Four particles on a line with contact forces, of masses 2, 2, 2 and 1

In the 1D continuum (ħ = 1), four particles with masses 2, 2, 2 and 1 have
H = p₁²/4 + p₂²/4 + p₃²/4 + p₄²/2 − 2δ(x₁₂) − 2δ(x₁₃) − 2δ(x₁₄) − 2δ(x₂₃) − 2δ(x₂₄) − 3δ(x₃₄).
E is the bottom of the spectrum at zero total momentum, with no exchange symmetry imposed. Here xᵢⱼ = xᵢ − xⱼ.

Final and intermediate bounds are rounded outwards (lower ones down, upper ones up). Percentage gaps come from the printed bounds.

1. Pairs. If the momentum k is conjugate to a separation x, the lowest level of ak² − gδ(x) is −g²/(4a). A sum of such terms is at least the sum of their minima, and repulsions can be dropped. If each particle splits its kinetic energy equally among its pairs, they get a = 1/6, 1/6, 1/4, 1/6, 1/4, 1/4, and E ≥ −(3·4/(1/6) + 2·4/(1/4) + 9/(1/4))/4 = −35.

2. Local energy. The kinks of ψ = exp(−(2/3)(3|x₁₂| + 3|x₁₃| + 2|x₁₄| + 3|x₂₃| + 2|x₂₄| + 3|x₃₄|)) cancel every δ. With the particles in a given order, ψ decays along each gap at a rate that sums the coefficients across it. Let Q = Σ (change of rate at a particle)²/(its mass). With rates in units of 2/3, Hψ/ψ = −(2/9)Q. Up to symmetry the orders are
1234: rates 8, 10, 7; Q = 8²/2 + 2²/2 + 3²/2 + 7² = 175/2
1243: rates 8, 10, 9; Q = 8²/2 + 2²/2 + 1² + 9²/2 = 151/2
1324: rates 8, 11, 7; Q = 8²/2 + 3²/2 + 4²/2 + 7² = 187/2
1342: rates 8, 11, 8; Q = 8²/2 + 3²/2 + 3² + 8²/2 = 155/2
1423: rates 8, 11, 9; Q = 8²/2 + 3² + 2²/2 + 9²/2 = 167/2
3124: rates 9, 11, 7; Q = 9²/2 + 2²/2 + 4²/2 + 7² = 199/2
By Barta's inequality the worst order, 3124, gives E ≥ −(2/9)·(199/2) = −199/9 ≥ −22.12.

3. The same ψ as a trial state. An order's weight is its relative multiplicity (1 unless marked) over the product of its rates:
Σ weights = 1/560 + 1/720 + 1/616 + 1/704 + 1/792 + 1/693 ≤ 0.0089241,
Σ weights·Q = (175/2)/560 + (151/2)/720 + (187/2)/616 + (155/2)/704 + (167/2)/792 + (199/2)/693 ≥ 0.77198,
so E ≤ −(2/9)·0.77198/0.0089241 ≤ −19.22.

Result: −22.12 ≤ E ≤ −19.22. Relative to the trial state's total binding, 19.22, the gaps are 82.1% (equal shares) and 15.1% (local energy). Orders equivalent to 3124 hold 16.2% of ψ², and those equivalent to 1234, with the largest weight, hold 20.0%.

The same argument bounds each pair of fragments. Their largest Q add up to one of these values, each shown for one split:
234 and 1: 6²/2 + 1²/2 + 5² = 87/2
124 and 3: 5²/2 + 1²/2 + 4² = 29
123 and 4: 6²/2 + 6²/2 = 36
34 and 12: 3²/2 + 3² + 3²/2 + 3²/2 = 45/2
24 and 13: 2²/2 + 2² + 3²/2 + 3²/2 = 15
So the break-up threshold is at least −(2/9)·(87/2) ≥ −9.67, and the cluster is bound by at least 9.55.

Second case. Four particles with masses 2, 2, 2 and 1 have
H = p₁²/4 + p₂²/4 + p₃²/4 + p₄²/2 − 6δ(x₁₂) − 2δ(x₁₃) − 2δ(x₂₃) − 3δ(x₃₄).

1. Pairs. If each particle splits its kinetic energy equally among its attractive pairs, they get a = 1/4, 5/24, 5/24, 7/12, and E ≥ −(36/(1/4) + 2·4/(5/24) + 9/(7/12))/4 = −1731/35 ≥ −49.46.

2. Local energy. The kinks of ψ = exp(−2(3|x₁₂| + |x₁₃| + |x₂₃| + |x₃₄|)) cancel every δ. With rates in units of 2, Hψ/ψ = −2Q. Up to symmetry the orders are
1234: rates 4, 2, 1; Q = 4²/2 + 2²/2 + 1²/2 + 1² = 23/2
1243: rates 4, 2, 3; Q = 4²/2 + 2²/2 + 1² + 3²/2 = 31/2
1324: rates 4, 5, 1; Q = 4²/2 + 1²/2 + 4²/2 + 1² = 35/2
1342: rates 4, 5, 4; Q = 4²/2 + 1²/2 + 1² + 4²/2 = 35/2
1423: rates 4, 5, 3; Q = 4²/2 + 1² + 2²/2 + 3²/2 = 31/2
3124: rates 3, 5, 1; Q = 3²/2 + 2²/2 + 4²/2 + 1² = 31/2
By Barta's inequality a worst order, 1324, gives E ≥ −2·(35/2) = −35.

3. The same ψ as a trial state.
Σ weights = 1/8 + 1/24 + 1/20 + 1/80 + 1/60 + 1/15 = 0.3125,
Σ weights·Q = (23/2)/8 + (31/2)/24 + (35/2)/20 + (35/2)/80 + (31/2)/60 + (31/2)/15 = 143/32 ≥ 4.4687,
so E ≤ −2·4.4687/0.3125 ≤ −28.59.

Result: −35 ≤ E ≤ −28.59. Relative to the trial state's total binding, 28.59, the gaps are 73.0% (equal shares) and 22.4% (local energy). Orders equivalent to 1324 hold 16.0% of ψ², and those equivalent to 1234, with the largest weight, hold 40.0%.

The same argument bounds each pair of fragments. Their largest Q add up to one of these values, each shown for one split:
234 and 1: 1²/2 + 1² + 2²/2 = 7/2
124 and 3: 3²/2 + 3²/2 = 9
123 and 4: 4²/2 + 4²/2 = 16
34 and 12: 1²/2 + 1² + 3²/2 + 3²/2 = 21/2
24 and 13: 1²/2 + 1²/2 = 1
So the break-up threshold is at least −2·16 = −32, which is too low for −28.59 to prove binding.